Consistent marginals for the spin-½ Ising dimerized J₁–J₂ chain with a field along z

Each cell n ∈ ℤ has spins aₙ and bₙ of length ½ (ħ = 1), and

H = Σₙ [−aˣₙbˣₙ + 0.5 bˣₙaˣₙ₊₁ + 0.75 (aˣₙaˣₙ₊₁ + bˣₙbˣₙ₊₁) − aᶻₙ − bᶻₙ].

Bound the ground-state energy per cell, e, by requiring a cluster's density matrix to look translation invariant.

Gaps and percentages come from the printed, rounded numbers, unless stated otherwise.

On the consecutive sites a₁, b₁, a₂, b₂, a₃ (written a₁…a₃), sharing each term equally among its copies gives

K = −(1/2) (aˣ₁bˣ₁ + aˣ₂bˣ₂ + bᶻ₁ + bᶻ₂) + (1/4) (bˣ₁aˣ₂ + bˣ₂aˣ₃) + (3/8) (aˣ₁aˣ₂ + aˣ₂aˣ₃) + (3/4) bˣ₁bˣ₂ − (1/3) (aᶻ₁ + aᶻ₂ + aᶻ₃),

whose translates add up to H. The sectors of K begin at −1.1524 for even parity of the number of steps down from all spins up and −1.047 for odd. So e ≥ −1.1524 (bounds are verified and rounded outwards). Averaged over translations, the true state has the same reduced density matrix (marginal) on a₁b₁a₂ and a₂b₂a₃, and minimizing ⟨K⟩ under that condition raises the bound to −1.1386. To see what matters, each row below requires one more operator to have the same mean on all its copies in the cluster. Each was picked for its gain and simplicity, from up to 13 tried at that step.

operator | copies' means in the previous optimal density matrix | e ≥ | part of the full gain so far | lost if only this row is dropped (from unrounded values)
aᶻₙ | 0.413, 0.366, 0.441 | −1.1426 | 71% | 11%
bᶻₙaᶻₙ₊₁ | 0.170, 0.182 | −1.1410 | 83% | 3%
aʸₙbᶻₙaʸₙ₊₁ | 0.021, 0.032 | −1.1400 | 90% | 4%
bʸₙaʸₙ₊₁ | 0.033, 0.040 | −1.1397 | 92% | 8%
bˣₙaˣₙ₊₁ | −0.110, −0.107 | −1.1388 | 99% | 6%
aˣₙbˣₙ | 0.113, 0.111 | −1.1388 | 99% | 0.6%

The multipliers of these conditions add terms that cancel between translates. Rounded, they give the certificate

K′ = −0.4 aˣ₁bˣ₁ − 0.6 aˣ₂bˣ₂ − 0.55 bˣ₁aˣ₂ + 1.05 bˣ₂aˣ₃ + 0.375 aˣ₁aˣ₂ + 0.375 aˣ₂aˣ₃ + 0.75 bˣ₁bˣ₂ − 0.25 aᶻ₁ − 0.6 aᶻ₂ − 0.15 aᶻ₃ − 0.5 bᶻ₁ − 0.5 bᶻ₂ + 0.6 bᶻ₁aᶻ₂ − 0.6 bᶻ₂aᶻ₃ − 0.15 aʸ₁bᶻ₁aʸ₂ + 0.15 aʸ₂bᶻ₂aʸ₃ − 0.9 bʸ₁aʸ₂ + 0.9 bʸ₂aʸ₃.

The sectors of K′ begin at −1.1389 for even parity and −1.135 for odd. So e ≥ −1.1389. The last row's −1.1388 uses the multipliers before rounding, and the full −1.1386 uses all the conditions, in separate certificates.

Matrix-product states of bond dimension χ give e ≤ −1.105 (χ = 2), −1.1096 (χ = 4) and −1.1101 (χ = 8 to 32). The best product state found has −1.0833, so the correlation energy is about 0.0268. The table's three lower bounds impose no condition, equal means for the terms of H, and equal marginals. The gap from the third to −1.1101 is given relative to the correlation energy.

best cluster tried of each length | states | no condition | terms of H | marginals | gap | time
a₁…b₂ | 16 | −1.163 | −1.158 | −1.158 | 179% | 0.3 s
a₁…a₃ | 32 | −1.1524 | −1.141 | −1.1386 | 106% | 0.04 s
a₁…b₃ | 64 | −1.143 | −1.129 | −1.129 | 71% | 0.04 s
a₁…a₄ | 128 | −1.14001 | −1.124 | −1.123 | 48% | 0.1 s
a₁…b₄ | 256 | −1.135 | −1.1197 | −1.1195 | 35% | 0.8 s

Hence −1.1195 ≤ e ≤ −1.1101. The lower bound comes from the marginals on a₁…b₄, by a separate certificate that is not printed. On a₁…b₄, operators outside H close 2% of the gap left at −1.1197.

uncertified mean (a selection) | optimum on 5 spins | on 8 | trial state
aˣₙbˣₙ | 0.111 | 0.116 | 0.108
bˣₙaˣₙ₊₁ | −0.111 | −0.106 | −0.095
aˣₙaˣₙ₊₁ | −0.112 | −0.107 | −0.093
bˣₙbˣₙ₊₁ | −0.129 | −0.107 | −0.093
aᶻₙ | 0.402 | 0.395 | 0.407
bᶻₙ | 0.389 | 0.395 | 0.407
bᶻₙaᶻₙ₊₁ | 0.173 | 0.169 | 0.178
aʸₙbᶻₙaʸₙ₊₁ | 0.026 | 0.021 | 0.021

The optimum has entropy 0.01 bits on a₁…a₃ but 0.65 on a₁b₁a₂, a drop that no translation-invariant state can have. On a₁…b₄ the drop is 0.62 bits.

With coefficient g on O = aᶻₙ + bᶻₙ, equal marginals within a₁…a₄ and freshly optimized trial states with χ ≤ 16 give:

g | e ≥ | e ≤ | product state | gap | ⟨O⟩ at the optimum | in the trial state
−0.25 | −0.770892 | −0.770887 | −0.770833 | 9.3% | 0.168 | 0.168
−0.5 | −0.83483 | −0.83426 | −0.83333 | 61% | 0.349 | 0.341
−1 | −1.123 | −1.1101 | −1.0833 | 48% | 0.789 | 0.815
−1.5 | −1.5646 | −1.5613 | −1.5000 | 5.4% | 0.939 | 0.947
−2 | −2.0442 | −2.0430 | −2.0000 | 2.8% | 0.972 | 0.974